Certified correlations of a spin-(3/2, 1, ½) Heisenberg strip with three sites and three squares per cell

Each cell n ∈ ℤ has spins aₙ, bₙ and cₙ of lengths 3/2, 1 and ½ (ħ = 1), and

H = Σₙ [aₙ·bₙ + aₙ·cₙ + cₙ·aₙ₊₁ + aₙ·bₙ₊₁ + bₙ·aₙ₊₁].

Bound the mean of O = aₙ·cₙ, averaged over n, in every ground state, and then other correlations.

Bounds, including those on probabilities, are rounded outwards (lower ones down, upper ones up). Widths and probabilities come from the printed bounds.

The spectrum of O runs from −1.25 to 0.75. A matrix-product state of bond dimension χ = 48 has energy at most U = −7.0981 per cell. A ground state of H is a trial state for H + tΣₙO, so if that operator's energy is at least L(t), then t⟨O⟩ ≥ L(t) − U.

For t = −2, that operator is the sum of the translates of

K = a₂·b₂ − a₁·c₁ + c₁·a₂ + a₁·b₂ + b₁·a₂.

The lowest sectors of K begin at −6.826 for total spin ½, −6.768 for 3/2 and −5.609 for 5/2. So ⟨O⟩ ≤ (−6.826 + 7.0981)/(−2) ≤ −0.136.

Averaged over translations, any state's density matrix on the consecutive sites b₁, c₁, a₂, b₂, c₂, a₃, b₃, c₃ (written b₁…c₃) has equal marginals on its first and last five spins. Minimizing the energy over all such matrices, at round values of t picked with hindsight from the optimization below, gives:

t | L(t) | ⟨O⟩
−2 | −6.293 | ≤ −0.402
−1 | −6.599 | ≤ −0.499
−0.5 | −6.972 | ≤ −0.252
2 | −9.575 | ≥ −1.239
5 | −13.129 | ≥ −1.207
10 | −19.255 | ≥ −1.216

With t optimized for each side, and shown rounded, the interval closes as follows. Each row rests on separate certificates, which are not printed. At infinite t, H drops out, which leaves a bound on O alone, such as an end of its spectrum. Widths are fractions of the operator's spectral range.

best cluster tried of each length, by L(0) | L(0) | best t (lower, upper) | ⟨O⟩ | width | time
a₁…b₂ | −8.126 | ∞, −1.915 | −1.25 to −0.139 | 56% | 0.09 s
a₁…c₂ | −8.126 | ∞, −1.97 | −1.25 to −0.141 | 55% | 0.1 s
a₁…a₃ | −7.430 | 4.63, −1.24 | −1.207 to −0.560 | 32% | 0.7 s
b₁…c₃ | −7.421 | 4.699, −1.28 | −1.206 to −0.519 | 34% | 2 s

Without any U, b₁…c₃ allows −1.25 to 0.75; with U = −5.99999 (χ = 1), −1.25 to 0.138; with U = −6.548 (χ = 2), −1.25 to −0.166; with U = −6.965 (χ = 4), −1.229 to −0.422; with U = −7.062 (χ = 8), −1.214 to −0.491. Taking the best of all these bounds on each side gives −1.206 ≤ ⟨O⟩ ≤ −0.560.

The same method bounds other means. The last two columns, from the density matrix that gives L(0) and from the trial state, are uncertified.

operator | spectral range | proved on b₁…c₃ | width | at L(0) | trial state
aₙ·bₙ | 4 | −2.190 to −1.268 | 23% | −1.826 | −1.798
aₙ·cₙ | 2 | −1.206 to −0.519 | 34% | −0.958 | −0.940
aₙ·bₙ₊₁ | 4 | −2.211 to −1.301 | 23% | −1.848 | −1.710
bₙ·aₙ₊₁ | 4 | −2.238 to −1.301 | 23% | −1.851 | −1.710
(aₙ·bₙ)² | 5.25 | 3.248 to 5.255 | 38% | 4.318 | 4.263
bₙ·cₙ | 1.5 | 0.310 to 0.5 | 13% | 0.485 | 0.484
aₙ·aₙ₊₁ | 6 | 1.621 to 2.25 | 10% | 2.217 | 2.070
bₙ·bₙ₊₁ | 3 | 0.690 to 1 | 10% | 0.998 | 0.929
cₙ·cₙ₊₁ | 1 | 0.006 to 0.25 | 24% | 0.232 | 0.225

These averages over n have consequences. The spins aₙ and cₙ add up to 1 with mean probability 65.5 to 97.8%.